Seven quantum particles joined as a network of 14 bonds: bounds from springs

Seven distinguishable particles of mass 1 move in the one-dimensional continuum at zero total momentum. They are bonded along 12, 14, 15, 17, 24, 27, 35, 36, 37, 46, 47, 56, 57, 67, and H = Σpᵢ²/2mᵢ + Σ_bonds v(r), with ħ = 1. Bound the ground-state energy E for v = √r and v = r⁴.

Bounds are rounded outwards (lower ones down, upper ones up), and the constants in their formulas in the safe direction. Percentages come from the printed numbers.

If the kinetic energy is at least Σap², with each p conjugate to its bond, then E is at least the sum of the lowest levels e(a) of ap² + v. The naive split divides each particle's 1/2m equally among its bonds. Any springs kr²/2 on the bonds give a split that wastes nothing: if their ground state has ⟨r²⟩ = (1/2)D on a bond, then a = kD²/2 and p = Σₗ⟨rₗ·r⟩pₗ/⟨r²⟩ (optimized Hall–Post). In the tables D, a and e are rounded down in turn, and sums count each bond of a row. For k = 1 the normal modes' z = ω² solve (z − 2)(z − 4)²(z − 5)(z − 6)(z − 7) = 0, and are 2, 4, 4, 5, 6, 7, so Σω = ΣD ≈ 12.75.
bonds | naive a | D | a
12, 24, 35, 36 | 1/8 + 1/6 = 7/24 | 0.95913 | 0.45996
14, 56 | 1/8 + 1/8 = 1/4 | 0.90824 | 0.41244
15, 46 | 1/8 + 1/8 = 1/4 | 0.94209 | 0.44376
17, 47, 57, 67 | 1/8 + 1/12 = 5/24 | 0.84314 | 0.35544
27, 37 | 1/6 + 1/12 = 1/4 | 0.91786 | 0.42123

For v = √r, scaling gives e(a) ≥ 1.05961 a^(1/5). The best springs obey k ∝ 1/D^(3/4), solved by iteration (0.07 s) and rounded.
bond | naive e | e at k = 1 | tuned k | D | a | e
12 (×4) | 0.828 | 0.90717 | 0.89 | 1.00423 | 0.44877 | 0.90271
14 (×2) | 0.803 | 0.88760 | 0.94 | 0.93798 | 0.41350 | 0.88805
15 (×2) | 0.803 | 0.90069 | 0.91 | 0.97492 | 0.43246 | 0.89605
17 (×4) | 0.774 | 0.86158 | 1 | 0.86009 | 0.36987 | 0.86847
27 (×2) | 0.803 | 0.89135 | 0.93 | 0.95131 | 0.42082 | 0.89117
Summing over bonds gives E ≥ 11.226 (naive), 12.43428 (k = 1) and 12.43526 (tuned k). Parabolas α + 0.907 kr²/2 that touch v lie above it, so envelope theory gives Σα + (1/2)Σω ≤ 8.802 + 6.162 × √0.907, and E ≤ 14.671. A Gaussian with variances sD has ⟨H⟩ ≤ 1.5404/s + 11.336 s^(1/4), so E ≤ 12.544 at s = 0.614. Write it as exp(−ρ²/4s). Any function of this hyperradius ρ sees at most −1.0270∇² + 7.4786 √ρ in 6 dimensions, the operator that reproduces those terms, so E ≤ 12.512.
Thus 12.43526 ≤ E ≤ 12.512. Relative to the best upper bound, the three splits fall short by 10%, 0.62% and 0.61%, and the envelope misses by 17%. Tuning the springs closes 1% of the gap left at k = 1.

For v = r⁴, scaling gives e(a) ≥ 1.06036 a^(2/3). The best springs obey k ∝ D, solved by iteration (0.06 s) and rounded.
bond | naive e | e at k = 1 | tuned k | D | a | e
12 (×4) | 0.4663 | 0.63182 | 1 | 0.96820 | 0.46870 | 0.63980
14 (×2) | 0.4208 | 0.58752 | 0.96 | 0.92687 | 0.41236 | 0.58745
15 (×2) | 0.4208 | 0.61690 | 0.99 | 0.95903 | 0.45527 | 0.62752
17 (×4) | 0.3726 | 0.53206 | 0.9 | 0.87095 | 0.34134 | 0.51789
27 (×2) | 0.4208 | 0.59584 | 0.97 | 0.93475 | 0.42377 | 0.59823
Summing over bonds gives E ≥ 5.8804 (naive), 8.25604 (k = 1) and 8.25716 (tuned k). Parabolas α + 1.55 kr²/2 that touch v lie below it, so envelope theory gives Σα + (1/2)Σω ≥ −1.9408 + 6.2500 × √1.55, and E ≥ 5.8403. A Gaussian with variances sD has ⟨H⟩ ≤ 1.5626/s + 36.268 s², so E ≤ 8.4238 at s = 0.278. Functions of its hyperradius see at most −1.0418∇² + 0.75559 ρ⁴ in 6 dimensions, so E ≤ 8.3569.
Thus 8.25716 ≤ E ≤ 8.3569. Relative to the best upper bound, the three splits fall short by 30%, 1.2% and 1.2%, and the envelope misses by 30%. Tuning the springs closes 1% of the gap left at k = 1.